A lower bound from overlapping impurity models for an icosahedron in the Hubbard model

The 12 sites have one orbital each, and the 30 bonds are 1–2–…–7, 8–9–10–11–12, 1–6, 1–8, 1–9, 1–12, 2–6, 2–7, 2–9, 3–7, 3–9, 3–10, 4–7, 4–10, 4–11, 5–7, 5–11, 5–12, 6–12, 8–10, 8–11 and 8–12. The Hamiltonian is H = −t Σ hᵢⱼ + U Σ nᵢ↑nᵢ↓, where hᵢⱼ = Σσ (c†ᵢσ cⱼσ + h.c.) hops along a bond. Here t = 1 and U = 2, so energies are in units of t.

We bound E₀, the lowest energy of this finite lattice model with 12 electrons, by writing H as small impurity models plus free electrons.

Bounds are rounded outwards (lower ones down, upper ones up). Gaps and their percentages come from the printed numbers.

The one-electron levels are −5, −2.236 (three times), 1 (five times) and 2.236 (three times), so 12 free electrons leave an open shell, with four in the five orbitals at 1. The best determinant found, which breaks spin symmetry with |n↑ − n↓| up to 0.41, gives −14.239 and a Lanczos vector of spin 0 over 853,776 determinants gives E₀ ≤ −14.645. The difference, 0.406, serves as the correlation energy.

Let P be the spin-summed density matrix of free electrons at a temperature τ. For τ = 2, the best of seven tried for single sites, the chemical potential is 0.16 and the occupations, each rounded from its full value, are 1.86, 1.54 (×3), 0.79 (×5) and 0.52 (×3). In P, site i is tied to just one other orbital, its bath fᵢ ∝ Σ Pᵢⱼcⱼ over j ≠ i. Since 2n↑n↓ = (n − 1)² + (n − 1), we take from H, for each site, the two-orbital piece (nᵢ − 1)² − vΣσ(c†ᵢσfᵢσ + h.c.) + a(nᵢ − 1) + b(Σσ f†ᵢσfᵢσ − 1), with fᵢ normalized. What remains has no interaction, and the lowest energies of all the parts add up to a lower bound, although the fᵢ overlap. A piece's lowest energy is taken over all electron numbers. Below, fᵢ is row i of 100P, rounded and without its smallest entries, for the first of the equivalent sites; v, a and b are tuned; and the slack is the piece's mean in the symmetry-averaged trial state less its bound.

sites | fᵢ ∝ | v | a | b | energy ≥ | slack
1, 2, 3, 4, 5, 6, 7, 8, 9, 10, 11, 12 | 20c₂ + 20c₆ + 20c₈ + 20c₉ + 20c₁₂ − 3c₄ − 2c₃ − 2c₅ − 2c₇ − 2c₁₀ − 2c₁₁ | 0.72 | −0.44 | −0.72 | −1.0434 | 0.095

The 12 pieces add up to at least −12.5208. H's one-body matrix less theirs has eigenvalues e = 0.8392 (three times), 0.9071, 0.9252 (five times) and 1.9565 (three times), and the remainder is Σ e(n − 1) over those orbitals. With 12 electrons Σ e(n − 1) is at least −3.371, so E₀ ≥ −3.371 − 12.5208 = −15.8918. The 12 pieces' slacks add up to 1.140, which is 91% of the 1.2468 between this and the upper bound.

With P unrounded, τ sets how far the baths reach. A piece can also be a bond with its baths (orthogonalized to it and each other), any one-body terms and tuned shares of U. Each bound is found and verified in about 0.06 s for sites and 0.2 s for bonds, and gaps are shares of the correlation energy.

τ | neighbours' share of Σ Pᵢⱼ², i ≠ j | E₀ ≥ from 12 sites | gap | E₀ ≥ from 30 bonds | gap
0.1 | 87% | −16.813 | 534% | −16.280 | 403%
0.2 | 87% | −16.804 | 532% | −16.273 | 401%
0.3 | 88% | −16.743 | 517% | −16.231 | 391%
0.5 | 89% | −16.482 | 452% | −16.047 | 345%
0.7 | 91% | −16.231 | 391% | −15.874 | 303%
1 | 93% | −16.028 | 341% | −15.752 | 273%
2 | 98% | −15.905 | 310% | −15.731 | 267%

At τ = 2, the 80 connected triples with their baths (up to six orbitals, 12 s) give E₀ ≥ −15.488, a gap of 208%. Without baths, the bounds and gaps are −19.417 (1175%) for sites, −19.094 (1096%) for bonds, −18.031 (834%) for triples and −17.295 (653%) for connected sets of four. At best, −15.488 ≤ E₀ ≤ −14.645. At other U, the best of those temperatures give:

U | best determinant | E₀ ≤ | τ | E₀ ≥ from sites | gap | τ | E₀ ≥ from bonds | gap
0.5 | −18.0913 | −18.1197 | 2 | −18.5383 | 1474% | 2 | −18.4702 | 1234%
1 | −16.784 | −16.894 | 2 | −17.661 | 697% | 2 | −17.524 | 573%
4 | −9.564 | −10.910 | 2 | −13.109 | 163% | 2 | −12.852 | 144%
8 | −4.810 | −6.179 | 2 | −9.805 | 265% | 2 | −9.152 | 217%